Second-order perturbation theory made rigorous: a lower bound on the ¹P° energy of Se²⁸⁺

In Se²⁸⁺, N = 6 electrons move around a fixed nucleus of charge Z = 34. In atomic units their nonrelativistic Hamiltonian is H = Σ h_i + Σ 1/r_ij, with h = −½∇² − Z/r and the second sum over the 15 pairs. We bound E, the lowest energy with total spin S = 0, orbital angular momentum L = 1 and odd parity, in the continuum and not just in a basis set. H conserves those and the z components of S and L, so we fix them all. States and levels of H always mean those of this sector. Working is shown rounded, but the final bounds have been verified in interval arithmetic from the exact integrals. Bounds on E are rounded outwards, and the windows between them come from the printed numbers. Some other working uses unrounded values, so its last digits may not match, and a number printed as zero may only be small.

Shells and pairs
The levels of h are −Z²/2n², which is −578 for the K shell (1s) and −144.5 for the L shell (2s and 2p). Call everything orthogonal to them external, or X. There h ≥ −Z²/18 = −64.2. The lowest occupation of the shells is K²L⁴, with a one-electron energy of −(3/2)Z² = −1734. Its only ¹P° term comes from the configuration 1s² 2s 2p³. Call it Φ. Here are the hydrogenic pair states ψ, with the mean number of pairs that Φ has in each. The last column is the squared norm of the part of ψ/r₁₂ in which both electrons are external.
pair | number | ⟨r₁₂⟩ | ⟨1/r₁₂⟩ | both external
1s² ¹S | 1 | 0.06434 | 21.25 | 221
1s2s ¹S | 1/2 | 0.1815 | 7.882 | 42.0
1s2s ³S | 3/2 | 0.1842 | 6.390 | 1.14
1s2p ¹P° | 3/2 | 0.1502 | 8.836 | 21.8
1s2p ³P° | 9/2 | 0.1583 | 7.675 | 5.07
2s² ¹S | 0 | 0.2490 | 5.113 | –
2s2p ¹P° | 3/2 | 0.1978 | 6.508 | 14.8
2s2p ³P° | 3/2 | 0.2619 | 4.516 | 1.84
2p² ¹S | 2/3 | 0.2009 | 7.371 | 37.9
2p² ³P | 3/2 | 0.2123 | 5.578 | 4.17
2p² ¹D | 5/6 | 0.2078 | 6.295 | 14.8
The pairs 2s² ¹S and 2p² ¹S have the same symmetry. The element between them is 0.05552 for r₁₂.

The upper bound
Summed over the pairs, the repulsion is 21.25 + (1/2)·7.882 + (3/2)·6.390 + (3/2)·8.836 + (9/2)·7.675 + (3/2)·6.508 + (3/2)·4.516 + (2/3)·7.371 + (3/2)·5.578 + (5/6)·6.295 = 117.6, so the hydrogenic state has the energy −1616.4. With Z − q in place of Z in its orbitals, it has −(3/2)(Z² − q²) + 3.460(Z − q). That is least at q = 1.15, and gives E ≤ −1618.3. Hydrogenic orbitals with the separate charges 33.6 for 1s, 32.3 for 2s and 31.4 for 2p, made orthogonal in order of n, give E ≤ −1619.7.

Floors under the other states
Bazley's inequality says that 1/r₁₂ ≥ Π(Π r₁₂ Π)⁻¹Π for any projector Π on pair states. For each pair we may choose Π according to where the other electrons are, since that commutes with everything that acts on the pair. Take Π to project on the KK, KL or LL pair states, whichever makes the number of K electrons 2. The resulting Hamiltonian conserves the occupation of the shells. With two K electrons, each pair within the K and L shells keeps a repulsion of 1/⟨r₁₂⟩. The exception is 2s² ¹S with 2p² ¹S, whose 2 × 2 matrix has to be inverted. That gives them 4.280 and 5.303, with −1.183 between them. All other pairs keep nothing.

In K²L³X, the K and L electrons must have spin 1/2. Of such terms, 1s² 2s² 2p with 1s² 2p³ ²P° keeps the least repulsion, 15.54 + 5.510 + 3·5.430 + (1/2)·6.656 + (3/2)·6.318 + 4.280 + (1/2)·5.055 + (3/2)·3.818 = 62.7 in 1s² 2s² 2p, likewise 68.6 in 1s² 2p³, and −1.0 between them. The lower eigenvalue of that matrix is 62.5. In the same way, each other occupation that occurs in the sector has a floor under its energy.
occupation | one-electron energy ≥ | lowest term | repulsion kept | floor
K²L³X | −1653.7 | 1s² 2s² 2p with 1s² 2p³ ²P° | 62.5 | −1591.2
K²L²X² | −1573.4 | 1s² 2s² with 1s² 2p² ¹S | 41.3 | −1532.1
KL⁵ | −1300.5 | – | 0 | −1300.5
KL⁴X | −1220.2 | – | 0 | −1220.2
KL³X² | −1139.9 | – | 0 | −1139.9
L⁶ | −867.0 | – | 0 | −867.0
L⁵X | −786.7 | – | 0 | −786.7
L⁴X² | −706.4 | – | 0 | −706.4
Of the remaining occupations that symmetry doesn't rule out, K²LX³ has the lowest floor, −1466.7.
Φ itself keeps a repulsion of 92.8, for an energy of −1641.2. So far, then, E ≥ −1641.3.

Treating Φ exactly
We needn't give up any repulsion in Φ. Let μ = ⟨Φ|H|Φ⟩ = −1616.4, and let R = (H − μ)Φ be the residual. Divide the states orthogonal to Φ into parts, such that H is at least the operator that equals μ + g_c on part c, and let w_c be the squared norm of R in that part. For a state aΦ + Σ χ_c, completing the square in each χ_c gives
⟨H − μ + x⟩ ≥ x|a|² + Σ [2 Re(a⟨χ_c|R⟩) + (x + g_c)|χ_c|²] ≥ [x − Σ w_c/(x + g_c)]|a|².
So E ≥ μ − x whenever every x + g_c is positive and x ≥ Σ w_c/(x + g_c). This is the Feshbach–Schur, or Löwdin, bound. Each gap g_c is a floor less μ.

Since Φ is an eigenstate of Σ h_i, R is just the part of (Σ 1/r_ij)Φ that is orthogonal to Φ. Its weight in K²L²X² is (3/2)·14.8 + (3/2)·1.84 + (2/3)·37.9 + (3/2)·4.17 + (5/6)·14.8 = 68.9. Its weight in K²L³X can be estimated from the spherical mean Y(r) of the potential that an outer electron feels from the others. The external part of Y times its orbital has a squared norm of ⟨Y²⟩ less the part within K and L, which is 1136 − 997.4 = 138 for 2s and 1312 − 1182 = 130 for 2p. That adds up to 529 over the outer electrons, and with exchange and the other moves it is 444. Its whole squared norm is the variance σ² = 955, and the lowest gap is g = 25.2. Temple's inequality would give x = σ²/g = 37.9. Our inequality with a single part needs x(x + 25.2) = 955, or x = 20.8. But not all of R lies at the lowest floor. With one part for each occupation, x = 13.1:
part | weight w | gap g | w/(x + g)
K²L³X | 444 | 25.2 | 11.6
K²L²X² | 68.9 | 84.3 | 0.7
KL⁵ | 30.8 | 315.9 | 0.1
KL⁴X | 103 | 396.2 | 0.3
KL³X² | 78.3 | 476.4 | 0.2
L⁶ | 0.674 | 749.4 | 0.0
L⁵X | 7.23 | 829.7 | 0.0
L⁴X² | 221 | 909.9 | 0.2

Step 1
We can divide a part further by the hydrogenic shell n of its external electrons, counting the continuum as n = ∞. Beyond shell n, each has h ≥ −Z²/2(n + 1)². At each step we try separating the next shell wherever we can, as far as n = 4 for one external electron and n = 3 for two.

Fixing the angular momentum l of a lone external electron fixes the parity of the others and limits their L, which can rule out their lowest term. In each part of K²L³X that isn't yet divided by l, we try separating the l with the most weight among those that would raise the floor.

The Hamiltonian H′ behind the floors discards D = H − H′ ≥ 0, whose mean in Φ is Δ = 117.6 − 92.8 = 24.9. With P = |Φ⟩⟨Φ|, our bound amounts to dropping (1 − P)D(1 − P). If we drop (1 − τP)D(1 − τP) instead, R is multiplied by τ, and Φ loses (1 − τ)²Δ. Writing s = Σ w_c/(x + g_c), the condition becomes x ≥ (1 − τ)²Δ + τ²s, which at the best τ is x ≥ sΔ/(s + Δ).

Of the seven divisions that we try, we list the best two.
try | x falls by
separate n = 3 in K²L³X | 2.7
separate l = 1 in K²L³X | 0.4
use the discarded repulsion | 3.9
So we use the discarded repulsion. Then x = 9.1, with s = 14.4.

Step 2
Of the seven divisions that we try, we list the best three.
try | x falls by
separate n = 3 in K²L³X | 1.5
separate l = 1 in K²L³X | 0.2
separate n = 3 in K²L²X² | 0.1
So we separate n = 3 in K²L³X. Then x = 7.6, with:
part | weight w | gap g | w/(x + g)
K²L³X with n = 3 for X | 153 | 25.2 | 4.7
K²L³X with n ≥ 4 for X | 291 | 53.3 | 4.8

Step 3
The floors don't need any repulsion in Φ. So where Π would put a pair's electron back in the L shell to make K²L⁴, we can instead project on pairs with that electron in shell n = 3. The largest eigenvalue of r₁₂ is under 13.62/Z with a K partner and 16.81/Z with an L partner, so that shell's floor in K²L³X rises by 34(2/13.62 + 3/16.81) = 11.1. But Φ then keeps only its KK repulsion, so Δ grows to 102.1.

Of the eight divisions that we try, we list the best three.
try | x falls by
separate l = 1 in K²L³X with n = 3 for X | 0.1
separate n = 4 in K²L³X | 0.3
separate n = 3 in K²L²X² | 0.1
let the n = 3 electron of K²L³X feel the repulsion | −1.2
So we separate n = 4 in K²L³X. Then x = 7.3, with:
part | weight w | gap g | w/(x + g)
K²L³X with n = 4 for X | 43.0 | 53.3 | 0.7
K²L³X with n ≥ 5 for X | 248 | 66.3 | 3.4

Step 4
Of the eight divisions that we try, we list the best three.
try | x falls by
separate l = 1 in K²L³X with n = 3 for X | 0.1
separate l = 1 in K²L³X with n ≥ 5 for X | 0.0
separate n = 3 in K²L²X² | 0.1
let the n = 3 electron of K²L³X feel the repulsion | −1.0
We keep a try only if it lowers x by at least 0.2, before rounding. Here none does, so we stop.

The proof
Take x = 7.3. The lowest gap of any state is 25.2, so every x + g_c is positive, and Σ w_c/(x + g_c) = 153.27/32.478 + 42.975/60.575 + 247.72/73.580 + 68.914/91.577 + 30.833/323.17 + 103.41/403.45 + 78.273/483.73 + 0.67373/756.67 + 7.2252/836.95 + 221.47/917.23 = 10.31. With Δ = 24.85, that makes sΔ/(s + Δ) = 7.29 ≤ x. So E ≥ μ − 7.3, with μ ≥ −1616.4.

Result
−1623.7 ≤ E ≤ −1619.7. The window of 4.0 is 3.4% of the hydrogenic state's repulsion, where Bazley's inequality alone left 21.6. For comparison, we try the hydrogenic states of eight other terms, each at its best q. Two come out below our window, and the higher of those is 1s² 2s² 2p² with 1s² 2p⁴ ¹D. It has a repulsion of 3.280Z, so with q = 1.09 its energy is at most −1624.2. That proves that the lowest ¹P° state lies at least 0.5 above the lowest ¹D state.